Weighted clusters for the SU(6) Heisenberg model on the breathing kagome lattice, J = (1, 0.3)

SU(6) spins, each with six colours, sit on the infinite breathing kagome lattice. Its 2D cell has three sites (A1 to A3), and A2(1,−1) is A2 shifted by (1,−1) cells. Each cell's six bonds form two symmetry classes:
class 1, J₁ = 1: A1–A2, A1–A3, A2–A3 (making triangles)
class 2, J₂ = 0.3: A1–A2(1,−1), A1–A3(0,−1), A2–A3(−1,0) (making triangles)
H = Σ J Pᵢⱼ counts each bond once. Pᵢⱼ swaps two sites' colours. Bound the ground-state energy per site, e.

Bounds are rounded outwards (lower ones down, upper ones up), and a tiny safety margin can shift even round values. Gaps and percentages come from the printed numbers.

Let p₁, p₂ be the means of ⟨P⟩ over each class. Then e = p₁ + 0.3 p₂. The contents of Young diagrams with at most six rows show p₁ ≥ −1 on a bond and p₂ ≥ −1 on a bond. Multiplying by 1 and 0.3 and summing gives e ≥ −1.3000.

Any state bounds e from above. These repeat a unit along the given cell vectors, perhaps with commuting or disjoint gates on top, so that interval arithmetic can evaluate them on the infinite lattice.
optimized unit | repeated by | e ≤
three unentangled spins | (1,0) (0,1) | 10⁻⁶
two 6-site clusters | (2,0) (0,2) | −1.0083
two 6-site clusters joined by four 2-site gates | (2,−4) (1,0) | −1.0083

For Anderson's cluster bound, spread one cell's total couplings, 3 for p₁ and 0.9 for p₂, over the matching terms in a cluster, to make an operator W. Averaged over its symmetry copies, ⟨W⟩ = 3e in the ground state, so e ≥ λ/3 for its lowest eigenvalue λ. The weights can be tuned, and other terms added with weights that cancel over equivalent places, since neither changes that average. These are three of 20 clusters tried with tuned weights, each the best trade-off of bound and simplicity in its size range:
I, A1 with two of its four neighbours and two further sites: A1, A2, A3, A2(1,0), A3(−1,0)
II, a class-1 bond with two of its five neighbours and four further sites: A1, A2, A3(−1,0), A3(0,−1), A1(−1,0), A2(0,−1), A1(0,−1), A2(−1,0)
III, a class-2 triangle with its six neighbours: A1, A3(0,−1), A2(1,−1), A2, A3, A1(0,−1), A2(0,−1), A1(1,−1), A3(1,−1)

The table has certified lower bounds on e, with the number of free weights in brackets. The gap is from a row's best bound to the best trial state's energy, relative to 1.2250, that state's depth below the infinite-temperature energy 13/60.
cluster | sites | bonds by class | equal weights | tuned weights | added pair terms | added three-site terms | gap | seconds
I | 5 | 3+2 | −1.3001 | −1.3001 (1) | none free | none free | 24% | 0.2
II | 8 | 7+3 | −1.1613 | −1.1429 (4) | −1.1418 (9) | not run | 11% | 0.4
III | 9 | 9+3 | −1.1215 | −1.0943 (1) | none free | not run | 7.0% | 0.6
On III, tuned weights close 24% of the gap from −1.1215 and added pair terms none.

Number the sites of III from 1 to 9. Each row's terms share its weight evenly.
for | terms | equal weight | mean in a ground state of that W | tuned weight
p₁ | 1–4, 1–5, 2–6, 2–7, 3–8, 3–9 | 2 | −0.906 | 3.588
p₁ | 4–5, 6–7, 8–9 | 1 | −1.000 | −0.588
p₂ | 1–2, 1–3, 2–3 | 0.9 | −0.614 | 0.9
Equal weights let p₁ be −1.000 on 4–5 but −0.906 on the equivalent 1–4. Tuning gives these two terms the weights −0.20 and 0.60, and both means become −0.965 in a mixture of the tuned W's lowest states. For the Young diagrams [2,2,2,1,1,1], [3,2,1,1,1,1], [4,1,1,1,1,1], [2,2,2,2,1], [3,2,2,1,1], W's lowest levels are −3.2827, −3.2820, −3.2820, −3.1334, −3.0703, and no other sector goes below the least of them. With these rounded weights, interval Cholesky factorization proves W ≥ −3.2827, so e ≥ −1.0943.

So −1.0943 ≤ e ≤ −1.0083, which is 1.0083 to 1.0943 below the unentangled state's 0.
uncertified mean | optimum of cluster III | best trial state | difference × coefficient in e
p₁ | −0.9645 | −1.0000 | −0.0355
p₂ | −0.4323 | −0.0278 | 0.1214
The last column adds up to 0.0859, which differs from cluster III's gap of 0.0860 owing to rounding.

Retuning cluster I, without added terms, at other values of J₂ gives these bounds, beside its uncertified means:
J₂ | e ≥ | p₁ | p₂
−0.3 | −1.1386 | −0.96 | 0.58
−0.1 | −1.0378 | −1.00 | 0.42
0.1 | −1.1001 | −1.00 | −1.00
0.5 | −1.5001 | −1.00 | −1.00
0.7 | −1.7001 | −1.00 | −1.00
1.1 | −2.1001 | −1.00 | −1.00
Used as a trial state at another J₂, the original ground state has energy e + (p₂)(J₂ − 0.3), which can't be below that row's bound. Since e ≤ −1.0083, J₂ = −0.1 gives p₂ ≤ (−1.0378 + 1.0083)/(−0.4) ≤ 0.074.